Spin- and valley-polarized electrons in graphene's n = 1 Landau level at ν = 3/5 with Thomas–Fermi repulsion: bounds in the thermodynamic limit

Spin- and valley-polarized electrons are restricted to graphene's n = 1 Landau level of the infinite plane, at filling ν = 3/5. In units of the magnetic length ℓ and e²/ℓ, the potential's Fourier transform is 2πf(q)/q with f = q/(1 + q), the level's form factor is F(q) exp(−q²/4) with F = 1 − (1/4) q², and a uniform background cancels the q = 0 term. Bound e, the least energy per particle of a translation-invariant state.

Bounds are rounded outwards (lower ones down, upper ones up). Gaps come from the printed numbers.

A full level has the exchange energy −X, with X = ½∫ f F² exp(−q²/2) dq ≈ 0.13535 (rounded up), and uniform Hartree–Fock has e₀ = −νX ≈ −0.0812. Fourier components b_G of the local filling add Σ b_G² U(G)/(2ν), where U is the direct minus the exchange potential. These periodic states (the crystals are triangular), averaged over translations, bound e from above. Each shows its first shells with |b_G| > 0.002, with U at the unrounded G, and r collects the other shells and the rounding.
Stripes of wave number 1.6, G ≈ 1.60, 3.20, 4.80: e₀ + (5/6)·[2·0.303²·(−0.153) + 2·0.094²·(−0.045) + 2·0.062²·(−0.010) + r] ≤ −0.105, with r ≈ 7×10⁻⁵.
Hole crystal, G ≈ 1.70, 2.95, 3.41: e₀ + (5/6)·[6·0.193²·(−0.152) + 6·0.048²·(−0.059) + 6·0.018²·(−0.036) + r] ≤ −0.1103, with r ≈ −0.0001.
Two-hole bubbles, G ≈ 1.20, 2.09, 2.41: e₀ + (5/6)·[6·0.177²·(−0.108) + 6·0.012²·(−0.129) + 6·0.042²·(−0.100) + r] ≤ −0.100, with r ≈ −0.002.
Three-hole bubbles, G ≈ 0.98, 1.70, 1.97: e₀ + (5/6)·[6·0.174²·(−0.036) + 6·0.019²·(−0.152) + 6·0.047²·(−0.138) + r] ≤ −0.089, with r ≈ −0.00186.

The pair projector on relative angular momentum m has the Fourier transform 4π L_m(q²) exp(−q²/2), with Laguerre's L_m. A positive-definite interaction costs at least its Hartree energy less its self-energy, which for that projector is ν − (−1)^m per particle. Pairs with even m don't occur, so their energies can be changed freely, and the others can be lowered. So add any pair energies w_m with w_m ≤ 0 for odd m and P(q) = f F² + 2q Σ w_m L_m(q²) ≥ 0 for q ≥ 0. As hole pairs can't be negative, the number of pairs per particle at each odd m is also at least 2(2ν − 1)/ν = 2/3. Then e ≥ −X − (2/5) Σ_even w_m + (14/15) Σ_odd w_m.
With w₀, …, w₂ = −0.0403, −0.0152, 0, Σ w_m L_m(x) = −0.0555 + 0.0152 x, at x = q². An exact root count shows P ≥ 0, with a local minimum of 0.00030 at q ≈ 1.83. So e ≥ −0.13535 + (−2/5)·(−0.0403) + (14/15)·(−0.0152) ≥ −0.1335.
With w₀, …, w₄ = −0.1054, −0.0417, −0.0177, 0, 0.0013, Σ w_m L_m(x) = −0.1635 + 0.0719 x − 0.0099 x²/2! − 0.0052 x³/3! + 0.0013 x⁴/4!, at x = q². An exact root count shows P ≥ 0, with local minima of 0.00020 at q ≈ 1.71 and 0.0093 at q ≈ 2.99. So e ≥ −0.13535 + (−2/5)·(−0.1218) + (14/15)·(−0.0417) ≥ −0.1256.

The table gives the best such bound, with w_m to six places, as more m are used, so its rows are separate certificates that can beat the more coarsely rounded working above. It also describes the dual optimum (uncertified): the rings where P = 0, which carry all its structure factor, and its pairs per particle in each channel, which would be 6/5 without correlations.
m ≤ | e ≥ | gap | first rings, q | pairs, m = 1, 3, … | time
0 | −0.1354 | 86% | – | – | 80 ms
2 | −0.1334 | 79% | 1.82 | 0.67 | 0.5 s
4 | −0.1255 | 52% | 1.71, 3.01 | 0.67, 1.26 | 0.3 s
6 | −0.1255 | 52% | 1.72, 3.01 | 0.67, 1.26, 2.48 | 0.1 s
8 | −0.1255 | 52% | 1.71, 3.01 | 0.67, 1.26, 2.46, 0.67 | 0.4 s
12 | −0.1251 | 51% | 1.68, 2.49, 3.16 | 0.67, 1.35, 2.11, 0.70 | 0.3 s
20 | −0.1251 | 51% | 1.68, 2.48, 3.16 | 0.67, 1.35, 2.11, 0.70 | 0.4 s
32 | −0.1251 | 51% | 1.67, 2.33, 2.74 | 0.67, 1.35, 2.08, 0.72 | 0.9 s
So −0.1251 ≤ e ≤ −0.1103, with the lower bound from the row m ≤ 12, whose own certificate isn't printed. Gaps are shares of e₀ − (−0.1103) = 0.0291, and include the trial state's error.

Other fillings, with m ≤ 20:
ν | e ≥ | e ≤ | best state tried
1/6 | −0.0639 | −0.0619 | electron crystal
1/4 | −0.0883 | −0.0813 | electron crystal
1/3 | −0.1082 | −0.0927 | electron crystal
2/5 | −0.1200 | −0.0978 | electron crystal
1/2 | −0.1322 | −0.1021 | electron crystal